Ising model on the cation lattice of the Th₃P₄ structure type, with J₁, J₃ and h

The infinite cation lattice of the Th₃P₄ structure type has sites (1,0,−2), (−2,1,0), (2,3,0), (0,−2,1), (3,0,2), (0,2,3), repeated with periods (4,4,4), (4,−4,4) and (−4,4,4), with metric R² = x² + y² + z². Each site has a spin σ = ±1, and H = Σ J σᵢσⱼ − Σ h σᵢ, counting each pair once, with couplings labelled by symmetry class.

class | R² | example | pairs per site
1 | 14 | (−2,1,0) to (0,−2,1) | 4
3 | 30 | (−2,1,0) to (3,0,2) | 4

Bound the ground-state energy per site, E₀, for (J₁, J₃, h) = (−3, 1, 1) and (8, 6, 1).

With spatial averages M = ⟨σ⟩ and C = ⟨σᵢσⱼ⟩, the energy per site is E = 4J₁C₁ + 4J₃C₃ − hM. An inequality that holds in every state of a small cluster can be averaged over all the cluster's symmetry images. That makes it a linear constraint on these moments in any configuration, periodic or not. Below, a, b, c, … are the values on a cluster's sites, in order, and brackets give the classes of their pairs. Each step adds a constraint that the last optimum violates, and minimizes E again. The steps were picked from a wider search, with the final certificate known.

For (−3, 1, 1), E = −M − 12C₁ + 4C₃. Term by term, E ≥ −17 at the moments (M, C₁, C₃) = (1, 1, −1).
On the pair a (−2,1,0), b (3,0,2) [in class 3], L₁ = ⟨(1−a)(1−b)⟩ = 1 − 2M + C₃ ≥ 0. It was −2 at the last optimum; now linear programming gives E ≥ −16 at (0, 1, −1).
On the triangle a (−2,1,0), b (0,−2,1), c (3,0,2) [ab, bc in class 1; ac in 3], ⟨(a−b+c)²⟩ = 3 − 4C₁ + 2C₃ ≥ 1, as the sum is odd, so L₂ = 1 − 2C₁ + C₃ ≥ 0. It was −2; now E ≥ −9 at (1, 1, 1).
The certificate is E + 9 = (1/2)L₁ + (7/2)L₂ + 5(1 − C₁), in which no term is negative. From above, a search of periodic cells suggests σ = +1 everywhere. Per cell 0 of 24 and 0 of 24 pairs are antiparallel, which matches the optimum, so E₀ = −9.
Relative to the ordering energy (a uniformly random configuration’s energy minus this one’s), 9, the gap went 89%, 78%, 0, and dropping one constraint reopens it to 78% (L₂). Dropping just L₁ costs nothing. As M = 1 − (1/2)L₁ + (1/2)L₂ − (1 − C₁), and M ≤ 1 always, any configuration within ε of E₀ has 1 − ε ≤ M ≤ 1.

For (8, 6, 1), E = −M + 32C₁ + 24C₃. With L₁ and L₂, E ≥ −56 at (0, −1, −1).
On the sites of L₂, (a+b+c)² ≥ 1 gives L₃ = 1 + 2C₁ + C₃ ≥ 0. It was −2; now E ≥ −24 at (0, 0, −1).
On the tetrahedron a (1,0,−2), b (−2,1,0), c (3,0,2), d (2,−5,0) [ab in 1; bc, cd, da in 3], one of a = b, b ≠ c, c ≠ d, d ≠ a must fail. Their failure rates obey (1 − C₁)/2 + 3(1 + C₃)/2 ≥ 1, or L₄ = 2 − C₁ + 3C₃ ≥ 0. It was −1; now E ≥ −153/7 at (1/7, −1/7, −5/7).
On a (3,0,2), b (4,2,−3), c (5,4,2), d (0,6,1), e (−2,1,0) [ab, bc, cd, de, ea in class 3], one of a ≠ b, b ≠ c, c ≠ d, d ≠ e, e ≠ a must fail. Their failure rates obey 5(1 + C₃)/2 ≥ 1, or L₅ = 3 + 5C₃ ≥ 0. It was −4/7; now E ≥ −21 at (1/5, −1/5, −3/5).
On a (4,2,−3), b (1,0,−2), c (−1,4,−2), d (4,6,−1), e (−2,1,0), f (6,1,0), g (2,3,0), k (0,6,1), l (3,0,2), m (5,4,2), o (0,2,3), add these lines, whose means follow the arrows:
  2(ag + bg + gl + go) + ab + af + be + ce + cg + eo + fl + fm + gm + lo → 18C₁
  3(al + bf + bo + el) + 2(cd + df + ek + km) + am + co → 22C₃
  2bl + eg + fg − (ad + bc + ko + lm) → 0, in a further class 2, with R² = 20
  ae + fo − (bk + dl) → 0, in a further class 4, with R² = 46
Over 2¹¹ states the least sum is −16, so L₆ = 8 + 9C₁ + 11C₃ ≥ 0. It was −2/5; now E ≥ −267/13 at (3/13, −3/13, −7/13).
On a cluster of 12 sites, optimized weights (not listed), checked on all 2¹² states, give L₇ = 14 − 6M + 15C₁ + 19C₃ ≥ 0. It was −14/13; now E ≥ −794/39 at (2/39, −3/13, −7/13).
The certificate is E + 794/39 = (137/13)L₃ + (73/78)L₆ + (1/6)L₇. Take σ = −1 only where x ≡ 1 mod 2 (6-site cell). Per cell 16 of 24 and 16 of 24 pairs are antiparallel, and the moments are (1/3, −1/3, −1/3), so −794/39 ≤ E₀ ≤ −19. The gap, (73/78)·(4/3) + (1/6)·(2/3) = 53/39, comes from L₆ = 4/3 and L₇ = 2/3. The search did not close it.
Relative to the ordering energy, 19, the gap went 195%, 26%, 15%, 11%, 8.1%, 7.2%, and dropping one constraint widens it to 58% (L₃), 9.1% (L₆) or 8.1% (L₇).

The searches whose results were kept took 1 s.